A lower bound from overlapping impurity models for the anion of heptazine in the Hubbard model

The neutral parent is C₆H₃N₇, with the SMILES C1=NC2=NC=NC3=NC=NC(=N1)N23. Its 13 heavy atoms, numbered in that order, have one π orbital each, and the 15 bonds are 1–2–…–12, 1–12, 3–13, 7–13 and 11–13. The Hamiltonian is H = −t Σ hᵢⱼ + Σ εᵢnᵢ + U Σ nᵢ↑nᵢ↓, where hᵢⱼ = Σσ (c†ᵢσ cⱼσ + h.c.) hops along a bond. Here t = 1 and U = 1.5, so energies are in units of t. The site energy εᵢ is −0.5 on nitrogens 2, 4, 6, 8, 10 and 12, −2.25 on nitrogen 13, and 0 elsewhere.

We bound E₀, the lowest energy of this finite lattice model with 15 π electrons, by writing H as small impurity models plus free electrons.

Bounds are rounded outwards (lower ones down, upper ones up). Gaps and their percentages come from the printed numbers.

The Hückel levels are −3.420, −2 (twice), −1.823, −1.281 (twice), −0.500, 0.477, 0.781 (twice), 1.500 (twice) and 2.016, so 15 free electrons leave an open shell, with one in the orbital at 0.477. The best determinant found gives −17.411 and a matrix-product state of bond dimension 320 gives E₀ ≤ −17.782. The difference, 0.371, serves as the correlation energy.

Let P be the spin-summed density matrix of free electrons at a temperature τ, with the two-electron atom 13 raised by U/2. For τ = 0.3, the best of seven tried for single atoms, the chemical potential is 0.26 and the occupations, each rounded from its full value, are over 1.99 (×4), 1.99 (×2), 1.85, 0.51, 0.30 (×2), 0.03 (×2) and under 0.01. In P, atom i is tied to just one other orbital, its bath fᵢ ∝ Σ Pᵢⱼcⱼ over j ≠ i. Since 1.5n↑n↓ = 0.75(n − 1)² + 0.75(n − 1), we take from H, for each atom, the two-orbital piece 0.75(nᵢ − 1)² − vΣσ(c†ᵢσfᵢσ + h.c.) + a(nᵢ − 1) + b(Σσ f†ᵢσfᵢσ − 1), with fᵢ normalized. What remains has no interaction, and the lowest energies of all the parts add up to a lower bound, although the fᵢ overlap. A piece's lowest energy is taken over all electron numbers. Below, fᵢ is row i of 100P, rounded and without its smallest entries, for the first of the equivalent atoms; v, a and b are tuned; and the slack is the piece's mean in the symmetry-averaged trial state less its bound.

atoms | fᵢ ∝ | v | a | b | energy ≥ | slack
1, 5, 9 | 60c₂ + 60c₁₂ − 11c₁₃ − 9c₄ − 9c₁₀ + 3c₆ + 3c₇ + 3c₈ | 0.52 | −0.43 | −0.48 | −0.7361 | 0.052
2, 4, 6, 8, 10, 12 | 60c₁ + 54c₃ − 15c₁₁ − 14c₄ − 14c₁₂ − 9c₅ + 9c₆ + 9c₁₀ − 7c₁₃ − 4c₈ + 3c₉ | 0.43 | −0.56 | −0.07 | −0.6194 | 0.038
3, 7, 11 | 54c₂ + 54c₄ + 41c₁₃ − 15c₆ − 15c₁₂ − 4c₇ − 4c₁₁ + 3c₉ | 0.65 | −0.45 | −0.65 | −0.9864 | 0.041
13 | 41c₃ + 41c₇ + 41c₁₁ − 11c₁ − 11c₅ − 11c₉ − 7c₂ − 7c₄ − 7c₆ − 7c₈ − 7c₁₀ − 7c₁₂ | 0.83 | −2.34 | −0.38 | −2.0121 | 0.026

The 13 pieces add up to at least −10.896. H's one-body matrix less theirs has eigenvalues e = −0.602, −0.132 (twice), 0.572, 0.580 (twice), 0.582 (four times), 1.169 (twice) and 1.750, and the remainder is Σ e(n − 1) over those orbitals, plus Σεᵢ + (U/2)(15 − 13) = −3.75. With 15 electrons Σ e(n − 1) is at least −3.804, so E₀ ≥ −3.75 − 3.804 − 10.896 = −18.45. The 13 pieces' slacks add up to 0.533, which is 80% of the 0.668 between this and the upper bound.

With P unrounded, τ sets how far the baths reach. A piece can also be a bond with its baths (orthogonalized to it and each other), any one-body terms and tuned shares of U. Each bound is found and verified in about 0.1 s for atoms and 0.3 s for bonds, and gaps are shares of the correlation energy.

τ | neighbours' share of Σ Pᵢⱼ², i ≠ j | E₀ ≥ from 13 atoms | gap | E₀ ≥ from 15 bonds | gap
0.1 | 88% | −18.570 | 212% | −18.202 | 113%
0.2 | 89% | −18.455 | 181% | −18.120 | 91%
0.3 | 91% | −18.451 | 180% | −18.113 | 89%
0.5 | 95% | −18.511 | 196% | −18.148 | 99%
0.7 | 97% | −18.596 | 219% | −18.192 | 111%
1 | 98% | −18.714 | 251% | −18.243 | 124%
2 | 99.7% | −18.847 | 287% | −18.319 | 145%

At τ = 0.3, the 21 connected triples with their baths (up to six orbitals, 19 s) give E₀ ≥ −17.921, a gap of 37%. Without baths, the bounds and gaps are −20.965 (858%) for atoms, −20.025 (605%) for bonds, −18.951 (315%) for triples and −18.522 (199%) for connected sets of four. At best, −17.921 ≤ E₀ ≤ −17.782.